A lower bound worked in full for formyl fluoride (CHOF) with C–F at 1.6 Å, (4e, 4o)

The model geometry is planar Cs, with these bond lengths in Å: C–F 1.33; C–O 1.18; C–H 1.11. Angles: O–C–F 123°, H–C–F 110°. From there C–F is set to 1.6 Å, the pieces moving rigidly. H is the Coulomb Hamiltonian of 4 electrons in the 4 natural orbitals of a ¹A′ CASSCF/cc-pVDZ solution, with 10 inner orbitals (9 a′, 1 a″) kept full.

Orbitals (Cs labels; main atomic weights):
1 (a′): σ(C–F); F 2p 71%, C 2p 19%
2 (a″): π(C–O); O 2p 64%, C 2p 35%
3 (a″): π*(C–O); C 2p 61%, O 2p 35%
4 (a′): σ*(C–F); C 2p 39%, F 2p 24%, C 2s 18%

With E_pq = Σ_σ a†_pσ a_qσ, and leaving out the constant energy of the nuclei and inner orbitals, H = Σ h_pq E_pq + ½ Σ (pq|rs)(E_pq E_rs − δ_qr E_ps). The integrals below, rounded to whole millihartrees (mEh), define this finite model, whose lower bounds say nothing about the continuum. Those not related to them by permutation symmetry are zero.
h₁₁ = −2036, h₂₂ = −1800, h₃₃ = −1424, h₄₄ = −1457, h₁₄ = −19, h₂₃ = 3
(11|11) = 726, (22|22) = 596, (33|33) = 601, (44|44) = 704, (11|22) = 306, (11|33) = 350, (11|44) = 677, (22|33) = 576, (22|44) = 374, (33|44) = 429
(12|12) = 4, (13|13) = 9, (14|14) = 222, (23|23) = 182, (24|24) = 10, (34|34) = 21
(11|14) = 153, (11|23) = −61, (12|13) = −5, (12|24) = −6, (12|34) = 7, (13|24) = 7, (13|34) = −13, (14|22) = −77, (14|23) = 17, (14|33) = −90, (14|44) = 73, (22|23) = 104, (23|33) = 56, (23|44) = −73, (24|34) = −12

Enclose its lowest singlet energy E by a trial state and a certificate short enough to check.

Energy bounds are rounded outwards (lower ones down, upper ones up), and floors on eigenvalues and the certificate's constant are rounded down. Gaps come from the printed energies.

The determinant Φ with occupations |2200⟩ has E₀ = 2h₁₁ + 2h₂₂ + (11|11) + (22|22) + 4(11|22) − 2(12|12) = −5134. These orthogonal functions have its spin:
E₃₂²Φ/2, with coupling to Φ (23|23) = 182, lies −2h₂₂ + 2h₃₃ − (22|22) + (33|33) − 4(11|22) + 4(11|33) + 2(12|12) − 2(13|13) = 923 above it
E₄₁²Φ/2, with coupling to Φ (14|14) = 222, lies −2h₁₁ + 2h₄₄ − (11|11) + (44|44) − 4(11|22) + 4(22|44) + 2(12|12) − 2(24|24) = 1396 above it
E₃₁²E₄₂²Φ/4, with coupling to Φ 0
On Φ and these, H − E₀ has the lower triangle [0; 182, 923; 222, 0, 1396; 0, 222, 182, 2351]. The coefficients 1, −0.19, −0.16, 0.03 give E ≤ −5134 − 73.3042/1.0626 ≤ −5202.98. Full CI, which is numerically exact, gives E ≤ −5203.596, so the correlation energy E₀ − E is 69.596 mEh.

On 4 electrons, H is a sum over pairs of K = (h + h′)/3 + v, where h and h′ act on the pair's two electrons and v is their repulsion. A singlet has on average 3 singlet and 3 triplet pairs. Each costs at least K's lowest eigenvalue for its spin (the D condition). The normalized pair 11 has 2×(−2036)/3 + 726 = −631.3, and 12 has (−2036 − 1800)/3 + 306 ± 4. Here are K's blocks, as rounded lower triangles, each with a floor on its eigenvalues that was proved by exact elimination.
Singlet 11, 14, 22, 23, 33, 44: [−631.3; 207.4, −265.3; 4.0, −8.5, −604.0; −7.1, 14.0, 148.5, −316.7; 9.0, −18.4, 182.0, 80.6, −348.3; 222.0, 94.3, 10.0, −17.0, 21.0, −267.3] ≥ −782.9
Singlet 12, 13, 24, 34: [−968.7; −65.0, −794.3; −89.3, 24.0, −701.7; 24.0, −109.3, −84.0, −510.3] ≥ −1011.9
Triplet 12, 13, 24, 34: [−976.7; −55.0, −812.3; 77.3, −10.0, −721.7; −10.0, 83.3, −60.0, −552.3] ≥ −1012.8
Triplet 14: at least −709.4
Triplet 23: at least −680.7
So E ≥ −3×1011.9 − 3×1012.8 = −6074.1, a gap of 1251% of the correlation energy.

Holes give the Q condition. The full shell has the Fock elements F₁₁ = −2036 + 726 + 2×306 − 4 + 2×350 − 9 + 2×677 − 222 = 1121, F₂₂ = −1800 + 596 + 2×306 − 4 + 2×576 − 182 + 2×374 − 10 = 1112, F₃₃ = −1424 + 601 + 2×350 − 9 + 2×576 − 182 + 2×429 − 21 = 1675, F₄₄ = −1457 + 704 + 2×677 − 222 + 2×374 − 10 + 2×429 − 21 = 1954, F₁₄ = −108 and F₂₃ = −88, and the energy tr(h + F) = −855. Its 4 holes have −F for h and the same repulsion, and form 3 singlet and 3 triplet pairs.
Singlet 11, 14, 22, 23, 33, 44: [−21.3; 267.3, −126.0; 4.0, −8.5, −145.3; −7.1, 14.0, 188.6, −171.0; 9.0, −18.4, 182.0, 120.7, −515.7; 222.0, 154.1, 10.0, −17.0, 21.0, −598.7] ≥ −687.3
Singlet 12, 13, 24, 34: [−434.3; −36.7, −573.0; −47.0, 24.0, −638.0; 24.0, −67.0, −55.7, −759.7] ≥ −795.2
Triplet 12, 13, 24, 34: [−442.3; −26.7, −591.0; 35.0, −10.0, −658.0; −10.0, 41.0, −31.7, −801.7] ≥ −815.0
Triplet 14: −570.0
Triplet 23: −535.0
So E ≥ −855 − 3×795.2 − 3×815.0 = −5685.6, a gap of 693%.

Subtracting squares first does better. Let γ_pq = ⟨E_pq⟩ and Γ_pq,rs = Σ_στ ⟨a†_pσ a†_qτ a_sτ a_rσ⟩ = Γ_qp,sr = Γ_rs,pq in a real state, so that ⟨H⟩ = Σ h_pq γ_pq + ½ Σ (pr|qs) Γ_pq,rs. ‖B‖² is ⟨B†B⟩ summed over any spin components, P†_pq = a†_p↑a†_q↓ + a†_q↑a†_p↓ (one term if p = q), and σ_pq = a†_p σ a_q with Pauli's matrices.
s₁ = ‖P†₁₁ + 0.6P†₁₄ + 0.15P†₄₄‖² = 1.7425 − 1.36γ₁₁ − 0.3825γ₄₄ − 1.38γ₁₄ + 0.5Γ₁₁,₁₁ + 0.36Γ₁₄,₁₄ + 0.36Γ₁₄,₄₁ + 0.01125Γ₄₄,₄₄ + 1.2Γ₁₁,₁₄ + 0.15Γ₁₁,₄₄ + 0.18Γ₁₄,₄₄
s₂ = ‖P†₂₂ + 0.35P†₂₃ + 0.19P†₃₃‖² = 1.2811 − 1.1225γ₂₂ − 0.1586γ₃₃ − 0.833γ₂₃ + 0.5Γ₂₂,₂₂ + 0.1225Γ₂₃,₂₃ + 0.1225Γ₂₃,₃₂ + 0.01805Γ₃₃,₃₃ + 0.7Γ₂₂,₂₃ + 0.19Γ₂₂,₃₃ + 0.133Γ₂₃,₃₃
s₃ = ‖E₂₃ + 0.71E₁₄ + 0.22E₃₂ + 0.15E₄₁‖² = 0.0225γ₁₁ + 0.0484γ₂₂ + γ₃₃ + 0.5041γ₄₄ + 0.5266Γ₁₄,₄₁ + 1.0484Γ₂₃,₃₂ + 0.213Γ₁₁,₄₄ + 0.6124Γ₁₂,₄₃ + 1.486Γ₁₃,₄₂ + 0.44Γ₂₂,₃₃
s₄ = ‖E₁₄ − 0.71E₂₃ + 0.13E₄₁ − 0.09E₃₂‖² = 0.0169γ₁₁ + 0.0081γ₂₂ + 0.5041γ₃₃ + γ₄₄ + 1.0169Γ₁₄,₄₁ + 0.5122Γ₂₃,₃₂ + 0.26Γ₁₁,₄₄ − 0.3646Γ₁₂,₄₃ − 1.4434Γ₁₃,₄₂ + 0.1278Γ₂₂,₃₃
s₅ = ‖σ₂₂ + 0.21σ₁₄‖² = 3γ₂₂ + 0.1323γ₄₄ − 0.0882Γ₁₄,₁₄ − 0.0441Γ₁₄,₄₁ − 3Γ₂₂,₂₂ − 0.84Γ₁₂,₂₄ − 0.42Γ₁₂,₄₂
s₆ = ‖σ₁₄ − 0.16σ₄₁ − 0.03σ₃₂‖² = 0.0768γ₁₁ + 0.0027γ₂₂ + 3γ₄₄ − 2.0512Γ₁₄,₁₄ − 1.0256Γ₁₄,₄₁ − 0.0018Γ₂₃,₂₃ − 0.0009Γ₂₃,₃₂ + 0.96Γ₁₁,₄₄ + 0.12Γ₁₂,₃₄ + 0.06Γ₁₂,₄₃ − 0.0192Γ₁₃,₂₄ − 0.0096Γ₁₃,₄₂
s₇ = ‖E₁₂ − 0.74E₁₃‖² = γ₂₂ + 0.5476γ₃₃ − 1.48γ₂₃ + Γ₁₂,₂₁ + 0.5476Γ₁₃,₃₁ − 1.48Γ₁₂,₃₁
s₈ = ‖P†₁₁ + 0.83P†₂₂‖² = 1.6889 − γ₁₁ − 0.6889γ₂₂ + 0.5Γ₁₁,₁₁ + 0.34445Γ₂₂,₂₂ + 0.83Γ₁₁,₂₂

In ⟨H⟩ − 350s₁ − 416s₂ − 87s₃ − 76s₄ − 12.2s₅ − 95.3s₆ − 5.9s₇ − 1.3s₈, these coefficients change:
constant: −1.7425×350 − 1.2811×416 − 1.6889×1.3 ≥ −1145.01
γ₁₁: −2036 + 1.36×350 − 0.0225×87 − 0.0169×76 − 0.0768×95.3 + 1.3 ≈ −1569.26
γ₂₂: −1800 + 1.1225×416 − 0.0484×87 − 0.0081×76 − 3×12.2 − 0.0027×95.3 − 5.9 + 0.6889×1.3 ≈ −1379.73
γ₃₃: −1424 + 0.1586×416 − 87 − 0.5041×76 − 0.5476×5.9 ≈ −1486.56
γ₄₄: −1457 + 0.3825×350 − 0.5041×87 − 76 − 0.1323×12.2 − 3×95.3 ≈ −1730.5
γ₁₄: −38 + 1.38×350 = 445
γ₂₃: 6 + 0.833×416 + 1.48×5.9 = 361.26
Γ₁₁,₁₁: 363 − 0.5×350 − 0.5×1.3 = 187.35
Γ₁₂,₂₁: 4 − 5.9 = −1.9
Γ₁₃,₃₁: 9 − 0.5476×5.9 ≈ 5.77
Γ₁₄,₁₄: 677 − 0.36×350 + 0.0882×12.2 + 2.0512×95.3 ≈ 747.56
Γ₁₄,₄₁: 222 − 0.36×350 − 0.5266×87 − 1.0169×76 + 0.0441×12.2 + 1.0256×95.3 ≈ 71.18
Γ₂₂,₂₂: 298 − 0.5×416 + 3×12.2 − 0.34445×1.3 ≈ 126.15
Γ₂₃,₂₃: 576 − 0.1225×416 + 0.0018×95.3 ≈ 525.21
Γ₂₃,₃₂: 182 − 0.1225×416 − 1.0484×87 − 0.5122×76 + 0.0009×95.3 ≈ 0.99
Γ₃₃,₃₃: 300.5 − 0.01805×416 ≈ 292.99
Γ₄₄,₄₄: 352 − 0.01125×350 ≈ 348.06
Γ₁₁,₁₄: 306 − 1.2×350 = −114
Γ₁₁,₂₂: 4 − 0.83×1.3 ≈ 2.92
Γ₁₁,₄₄: 222 − 0.15×350 − 0.213×87 − 0.26×76 − 0.96×95.3 ≈ 39.72
Γ₁₂,₂₄: −12 + 0.84×12.2 ≈ −1.75
Γ₁₂,₃₁: −10 + 1.48×5.9 ≈ −1.27
Γ₁₂,₃₄: 14 − 0.12×95.3 ≈ 2.56
Γ₁₂,₄₂: −154 + 0.42×12.2 ≈ −148.88
Γ₁₂,₄₃: 34 − 0.6124×87 + 0.3646×76 − 0.06×95.3 ≈ 2.71
Γ₁₃,₂₄: 14 + 0.0192×95.3 ≈ 15.83
Γ₁₃,₄₂: 34 − 1.486×87 + 1.4434×76 + 0.0096×95.3 ≈ 15.33
Γ₁₄,₄₄: 146 − 0.18×350 = 83
Γ₂₂,₂₃: 208 − 0.7×416 = −83.2
Γ₂₂,₃₃: 182 − 0.19×416 − 0.44×87 − 0.1278×76 ≈ 54.97
Γ₂₃,₃₃: 112 − 0.133×416 ≈ 56.67
Sharing each, unrounded, among its equal moments gives new integrals, and a new K.
Singlet 11, 14, 22, 23, 33, 44: [−671.47; 24.28, −281.18; 2.92, −8.49, −667.51; −7.07, 14.00, 26.32, −429.23; 9.00, −18.38, 54.97, 125.22, −405.06; 39.72, 163.58, 10.00, −16.97, 21.00, −457.54] ≥ −679.08
Singlet 12, 13, 24, 34: [−678.90; −1.42, −662.84; −1.15, 15.58, −652.74; 2.64, −28.83, −24.79, −622.35] ≥ −679.03
Triplet 12, 13, 24, 34: [−675.10; −0.16, −674.38; −0.60, 0.25, −672.74; −0.07, 2.83, −0.79, −664.35] ≥ −675.27
Triplet 14: at least −423.55
Triplet 23: at least −431.21
So E ≥ −1145.01 − 3×679.08 − 3×675.27 = −5208.06, a gap of 6.4%, and with the short trial state −5208.06 ≤ E ≤ −5202.98.

What each square buys, with the weights optimized afresh each time:
square | E ≥ with those up to it | E ≥ with all but it
s₁ | −5555 | −5503
s₂ | −5268.0 | −5468
s₃ | −5262.1 | −5227.1
s₄ | −5253.8 | −5213.3
s₅ | −5240.8 | −5253.7
s₆ | −5215.5 | −5238.9
s₇ | −5209.8 | −5213.7
s₈ | −5207.7 | −5209.8

A semidefinite program over all squares of aa, a†a† and a†a (DQG) certifies −5204.489 (a gap of 1.3%, in 0.02 s). Adding T1 and T2′, the sums of two squares of cubic operators whose three-electron terms cancel, gives −5203.601 (a gap of 0.0072%, in 0.05 s).